Relaxation rate of a facilitated spin chain with a softened constraint

In equilibrium the sites of an infinite chain independently hold 0 or 1, with probabilities 1/3 and 2/3. Site i is redrawn at rate 1 if at least one of the sets {i + 1, i + 3} and {i + 2, i + 3} holds only 1's, and at rate 1/10 otherwise. Bound the generator's gap Δ.

All bounds are rounded outwards (lower ones down, upper ones up). The percentage width comes from the printed bounds, as does the percentage after “at least”, which is rounded down.

Minus the generator is H = Σhᵢ, where hᵢ = g(1 − average over site i), and the rate g depends on the context, which is written with a dot for that site. Comparison with independent sites gives Δ ≥ 1/10.

On 2 free sites (in parentheses) between fixed ones, the nonzero blocks of H are
(00,01,10,11)000 (and 2 more with this spectrum): [[4,−2,−2,0], [−1,3,0,−2], [−1,0,3,−2], [0,−1,−1,2]]/30, eigenvalues 0, 1/10 (×2), 1/5
(00,01,10,11)010: [[4,−2,−2,0], [−1,21,0,−20], [−1,0,3,−2], [0,−10,−1,11]]/30, characteristic polynomial x(10x − 1)(100x² − 120x + 17), eigenvalues 0, 1/10, (6 − √19)/10, (6 + √19)/10
(00,01,10,11)011: [[22,−20,−2,0], [−10,30,0,−20], [−1,0,21,−20], [0,−10,−10,20]]/30, eigenvalues 0, 1/2, 1, 8/5
(00,01,10,11)101 (and 1 more with this spectrum): [[22,−20,−2,0], [−10,12,0,−2], [−1,0,21,−20], [0,−1,−10,11]]/30, eigenvalues 0, 1/10, 1, 11/10
(00,01,10,11)111: [[4,−2,−2,0], [−1,3,0,−2], [−1,0,3,−2], [0,−1,−1,2]]/3, eigenvalues 0, 1 (×2), 2

On 3 free sites, the slowest blocks of H are
(000,001,010,011,100,101,110,111)000 (and 1 more with this spectrum): [[6,−2,−2,0,−2,0,0,0], [−1,5,0,−2,0,−2,0,0], [−1,0,5,−2,0,0,−2,0], [0,−1,−1,4,0,0,0,−2], [−1,0,0,0,5,−2,−2,0], [0,−1,0,0,−1,4,0,−2], [0,0,−1,0,−1,0,4,−2], [0,0,0,−1,0,−1,−1,3]]/30, eigenvalues 0, 1/10 (×3), 1/5 (×3), 3/10
(000,001,010,011,100,101,110,111)010: [[6,−2,−2,0,−2,0,0,0], [−1,23,0,−20,0,−2,0,0], [−1,0,5,−2,0,0,−2,0], [0,−10,−1,13,0,0,0,−2], [−1,0,0,0,5,−2,−2,0], [0,−1,0,0,−1,22,0,−20], [0,0,−1,0,−1,0,4,−2], [0,0,0,−1,0,−10,−1,12]]/30, characteristic polynomial x(10x − 1)²(5x − 1)(100x² − 120x + 17)(10x² − 14x + 3), eigenvalues 0, 1/10 (×2), (6 − √19)/10, 1/5, (7 − √19)/10, …

Upper bounds. A test function Σₓe^(ikx)uₓ gives Δ ≤ f/S, its Dirichlet form over its variance, per site. Below, [w] is 1 where the string w occurs and 0 elsewhere. For u = [0] at k = 0, f sums probability × rate × |change|² over one direction of each move that contributes: (1→0)00 2/27 × 1/30 × 1; (1→0)010 4/81 × 1/30 × 1; (1→0)011 8/81 × 1/3 × 1; (1→0)100 4/81 × 1/30 × 1; (1→0)101 8/81 × 1/3 × 1; (1→0)110 8/81 × 1/30 × 1; (1→0)111 16/81 × 1/3 × 1. S is the Fourier sum of the covariances at all distances, and both come from unrounded values. The best few distinct bounds from each length of string, with k the best multiple of π/2 or π/3 for each u:
u | mean | covariance at distance 0, 1, … | k | S | f | Δ ≤
[0] | 1/3 | 2/9 | 0 | 2/9 | 19/135 | 19/30
[00] | 1/9 | 8/81, 2/81 | 0 | 4/27 | 44/405 | 11/15
[10] | 2/9 | 14/81, −4/81 | π | 22/81 | 73/405 | 73/110
[000] | 1/27 | 26/729, 8/729, 2/729 | 0 | 46/729 | 149/3645 | 149/230
[100] | 2/27 | 50/729, −4/729, −4/729 | π/2 | 58/729 | 217/3645 | 217/290
[0000] | 1/81 | 80/6561, 26/6561, 8/6561, 2/6561 | 0 | 152/6561 | 100/6561 | 25/38
[00000] | 1/243 | 242/59049, 80/59049, 26/59049, 8/59049, … | 0 | 158/19683 | 0.005626 | 0.701
[000000] | 1/729 | 0.00137, 0.000455, 80/531441, 26/531441, … | 0 | 0.00272 | 0.00206 | 0.758
Optimizing u on 2, 3, 7, 9 sites (2, 4, 64, 256 parameters, 0.4 s) gives Δ ≤ 0.619, 0.545, 0.327, 0.323.

Lower bounds. Let εₘ be the least nonzero level of m consecutive terms with the worst fixed boundary. Terms more than 3 apart commute, so their products are ≥ 0, and ‖h‖ ≤ 1. Squaring the block and adding its translates, as Knabe did, then gives Δ ≥ (mεₘ − 3²)/(m − 3), which no length below makes positive. More flexibly, a semidefinite program makes Σᵢⱼhᵢhⱼ/(m − |i − j|) − γΣhᵢ/m + Y⊗1 − 1⊗Y ≥ 0 on the block, where Y acts on the excited states of m − 1 terms, within each class of strings that they connect. Over all translates Y cancels and only distant products are missing, so H² ≥ γH and Δ ≥ γ.
m | largest matrix | εₘ ≥ | that boundary | unknowns in Y | γ | seconds
4 | 16 | 1/10 | …000 | 224 | 0.100 | 0.07
5 | 32 | 1/10 | …000 | 960 | 0.136 | 0.5
6 | 64 | 1/10 | …000 | 3968 | 0.158 | 12
7 | 128 | 0.099999 | …000 | – | not run | 0.06
8 | 256 | 0.099999 | …000 | – | not run | 0.3

What mattered at m = 5. Each version of that inequality is limited by a worst block state (uncertified), whose products at distance 0, 1, … add up to about the best γ, in units of its energy. With Y = 0 it has ≈0, 67, 2, 4, 27% of its energy on successive terms, whereas Y forces equal shares.
version | % of its energy in the leading contexts | products by distance | γ
Y = 0 | ·011: 50, ·111: 17, ·101: 13, ·010: 6, the rest: 14 | 0.818, 0.036, −0.150, −0.790, ≈0 | none
no products beyond distance 3 | ·111: 24, ·011: 20, ·101: 19, ·110: 12, the rest: 25 | 0.665, −0.040, −0.047, −0.465 | 0.113
full | ·111: 28, ·011: 19, ·101: 18, ·110: 13, the rest: 22 | 0.686, −0.026, −0.046, −0.489, 0.012 | 0.136

So 0.158 ≤ Δ ≤ 0.323, a width of 51% of the upper bound. The level ε₈ ≤ 0.100001, with ≈0, ≈0, ≈0, ≈0, ≈0, 31, 31, 38% of its energy on successive terms (averaged over its degenerate states), lies at least 36% below Δ: the ends put it inside the bulk gap.